²³Na in the d5/2–s1/2–d3/2 shell model with a quadrupole force, spin 1/2

²³Na is modelled as three protons and four neutrons outside an inert ¹⁶O core, in the finite basis of the orbits 0d5/2, 1s1/2 and 0d3/2 at ε = 0, 0.9 and 5.1 MeV. They interact only through the force −0.2 MeV·(r₁r₂/b²)² P₂(cos θ₁₂) between distinct nucleons, for oscillator orbitals of length b. Bound E, the lowest of the 1,089 levels with spin I = 1/2.

Bounds are rounded outwards (lower ones down, upper ones up). Gaps come from the printed numbers.

Diagonal elements of the interaction V, in MeV:
d5/2–d5/2, J = 0…5: −0.56, −0.37, −0.06, 0.23, 0.28, −0.20
d5/2–s1/2, J = 2, 3: 0.08, −0.40 (T = 0) and −0.08, 0.40 (T = 1)
d5/2–d3/2, J = 1…4: −0.43, 0.15, 0.22, −0.20 (T = 0) and −0.35, −0.04, 0.40, −0.08 (T = 1)
s1/2–s1/2, J = 0, 1: 0, 0
s1/2–d3/2, J = 1, 2: −0.40, −0.08 (T = 0) and 0.40, 0.08 (T = 1)
d3/2–d3/2, J = 0…3: −0.49, −0.10, 0.29, −0.10
Between J = 0 pairs in d5/2, s1/2, d3/2, V ≈ [−0.56, −0.69, −0.17; −0.69, 0, −0.57; −0.17, −0.57, −0.49].

Average over all determinants of protons (d5/2)³, neutrons (d5/2)⁴. Pair counts times means of the unrounded V, isospin 0 then 1, are 7·(−0.080) + 14·0.112 for d5/2–d5/2. With Σε = 0, this centroid, taken without regard to spin, is 1.01.

H is the sum over 21 pairs of V + (ε₁ + ε₂)/6, whose lowest eigenvalues, with their (J, T), are at least −1.030 (0, 1), −0.909 (1, 0), −0.748 (3, 0) and −0.589 (2, 1). So E ≥ 21·(−1.030) ≥ −21.63. By Sasaki's bound one pair state holds at most (7 − 1)/2 = 3 pairs, so filling the multiplets gives E ≥ 9·(−1.030) + 9·(−0.909) + 3·(−0.748) ≥ −19.70.

Minimizing ⟨H⟩ over two-body density matrices that obey necessary conditions gives a lower bound. Coupled to good angular momentum, the matrix has 63 entries, with ⟨I²⟩ = 3/4 and ⟨T²⟩ ≥ 3/4. D, Q and G require ⟨O†O⟩ ≥ 0 for O = aa, a†a† and a†a, and T1 and T2 require ⟨O†O + OO†⟩ ≥ 0 for a†a†a† and a†a†a, in blocks labelled by the rank and isospin of O. Where a row's optimum clearly violates a block not yet imposed, one is named.
conditions | blocks, largest size | E ≥ | gap | violated eigenvalue | time
D | 10, 5 | −14.76 | 397% | G(1, 0): −2.4 | 50 ms
DQ | 20, 5 | −14.76 | 397% | G(1, 0): −2.4 | 60 ms
DG | 22, 8 | −5.72 | 112% | T1(1/2, 1/2): −0.12 | 60 ms
DQG | 32, 8 | −5.72 | 112% | T1(1/2, 1/2): −0.12 | 70 ms
+T1 | 45, 22 | −5.06 | 91% | T2(3/2, 1/2): −0.065 | 0.1 s
+T2 | 60, 66 | −4.57 | 76% | – | 1 s
From above, diagonalization (13,029 states, 4 s) gives −2.16. So −4.57 ≤ E ≤ −2.16 MeV, with the lower bound from the +T2 row, whose own certificate isn't printed. Gaps to that upper bound are shares of 3.17 MeV, the trial state's gain below the centroid.

In the trial state, the DQG certificate's squares make up its gap of 3.56 MeV (G 62%, D 38%). Of its 12 G blocks, these matter most. Listed, from unrounded values, are the lowest eigenvalue at the DQ optimum, the MeV lost if the block is dropped, its squares' value in the trial state, and the main transitions in its leading square.
block | eigenvalue | loss | value | transitions
(1, 1) | −0.88 | 0.98 | 0.59 | 62% d3/2→d5/2, 16% s1/2→s1/2, 15% d5/2→d5/2
(1, 0) | −2.37 | 0.75 | 0.17 | 45% d3/2→d5/2, 30% d3/2→d3/2, 11% d5/2→d5/2
(3, 0) | −1.39 | 0.61 | 0.39 | 35% s1/2→d5/2, 23% d3/2→d5/2, 19% d5/2→d5/2
(3, 1) | −0.17 | 0.33 | 0.76 | 34% s1/2→d5/2, 29% d3/2→d5/2, 16% d5/2→s1/2
(2, 0) | −1.39 | 0.039 | 0.17 | 91% d3/2→d5/2, 5% d5/2→d5/2

The orbits' occupations (uncertified), and the number of pairs in the fullest J = 0 isotriplet:
optimum | d5/2 | s1/2 | d3/2 | pairs
DQ | 4.85 | 1.90 | 0.25 | 13.50
DQG | 5.62 | 1.19 | 0.19 | 1.62
+T1 | 5.78 | 0.97 | 0.25 | 2.16
+T2 | 5.89 | 0.95 | 0.16 | 1.56
diagonalization | 5.35 | 1.44 | 0.21 | 1.58

The lowest level of each of these spins, with the same H, has these two lower bounds and upper bound:
I | DQG | +T2 | E ≤
1/2 | −5.72 | −4.57 | −2.16
3/2 | −5.63 | −4.42 | −3.62
5/2 | −5.46 | −4.17 | −3.28
7/2 | −5.21 | −3.79 | −2.73
9/2 | −4.86 | −3.27 | −2.21
11/2 | −4.41 | −2.61 | −1.26
13/2 | −3.84 | −1.78 | −0.66
These figures can't order I = 1/2, 5/2 or 7/2 against I = 3/2. Above the I = 3/2 level, I = 9/2 lies at 0.35 to 2.21, I = 11/2 lies at 1.01 to 3.16 and I = 13/2 lies at 1.84 to 3.76 MeV.